Consistent marginals for the spin-3/2 Heisenberg sawtooth chain

Each cell n ∈ ℤ has spins aₙ and bₙ of length 3/2 (ħ = 1), and

H = Σₙ [aₙ·bₙ + bₙ·aₙ₊₁ − aₙ·aₙ₊₁].

Bound the ground-state energy per cell, e, by requiring a cluster's density matrix to look translation invariant.

Gaps and percentages come from the printed, rounded numbers.

On the consecutive sites a₁, b₁, a₂, b₂, a₃ (written a₁…a₃), sharing each term equally among its copies gives

K = (1/2) (a₁·b₁ + a₂·b₂ + b₁·a₂ + b₂·a₃) − (1/2) (a₁·a₂ + a₂·a₃),

whose translates add up to H. The lowest sectors of K begin at −6.760 for total spin ½ (20 multiplets), −8.00511 for 3/2 (34) and −7.144 for 5/2 (36). So e ≥ −8.0052 (bounds are verified and rounded outwards). Averaged over translations, the true state has the same reduced density matrix (marginal) on a₁b₁a₂ and a₂b₂a₃, and minimizing ⟨K⟩ under that condition raises the bound to −7.9231. To see what matters, each row below requires one more operator to have the same mean on all its copies in the cluster. Each was picked for its gain and simplicity, from up to 13 tried at that step.

operator | copies' means in the previous optimal density matrix | e ≥ | part of the full gain so far
aₙ·bₙ | −3.08, −2.74 | −7.9457 | 72%
bₙ·aₙ₊₁ | −2.80, −2.97 | −7.9231 | 100%

The multipliers of these conditions add terms that cancel between translates. Rounded, they give the certificate

K′ = 0.25 a₁·b₁ + 0.75 a₂·b₂ + 0.75 b₁·a₂ + 0.25 b₂·a₃ − 0.5 a₁·a₂ − 0.5 a₂·a₃.

The lowest sectors of K′ begin at −6.971 for total spin ½, −7.9231 for 3/2 and −7.241 for 5/2. So e ≥ −7.9231.

Matrix-product states of bond dimension χ give e ≤ −7.454 (χ = 2), −7.591 (χ = 4), −7.644 (χ = 8), −7.654 (χ = 16) and −7.658 (χ = 32). The best product state found has −6.750, so the correlation energy is about 0.908. The table's three lower bounds impose no condition, equal means for the terms of H, and equal marginals. The gap from the third to −7.658 is given relative to the correlation energy.

best cluster tried of each length | states | no condition | terms of H | marginals | gap | time
a₁b₁a₂ | 64 | −8.25 | −8.25 | −8.25 | 65% | 0.09 s
a₁…a₃ | 1024 | −8.0052 | −7.9231 | −7.9231 | 29% | 0.5 s
a₁…b₃ | 4096 | −7.988 | −7.9231 | −7.9231 | 29% | 1 s

Hence −7.9231 ≤ e ≤ −7.658. On a₁…b₃, operators outside H add nothing to the digits of −7.9231.

uncertified mean | optimum on 5 spins | on 6 | trial state
aₙ·bₙ | −2.873 | −2.873 | −2.787
bₙ·aₙ₊₁ | −2.873 | −2.873 | −2.787
aₙ·aₙ₊₁ | 2.178 | 2.178 | 2.084

The optimum has entropy 2.00 bits on a₁…a₃ but 2.63 on a₁b₁a₂, a drop that no translation-invariant state can have. On a₁…b₃ the drop is 2.5 bits.

With coefficient g on O = aₙ·aₙ₊₁, equal marginals within a₁…b₃ and freshly optimized trial states with χ ≤ 16 give:

g | e ≥ | e ≤ | product state | gap | ⟨O⟩ at the optimum | in the trial state
−0.25 | −6.315 | −6.133 | −5.063 | 17% | 2.096 | 1.955
−0.5 | −6.844 | −6.629 | −5.625 | 21% | 2.134 | 2.012
−1 | −7.9231 | −7.654 | −6.750 | 30% | 2.178 | 2.083
−1.5 | −9.019 | −8.707 | −7.875 | 38% | 2.201 | 2.124
−2 | −10.123 | −9.776 | −9.000 | 45% | 2.214 | 2.150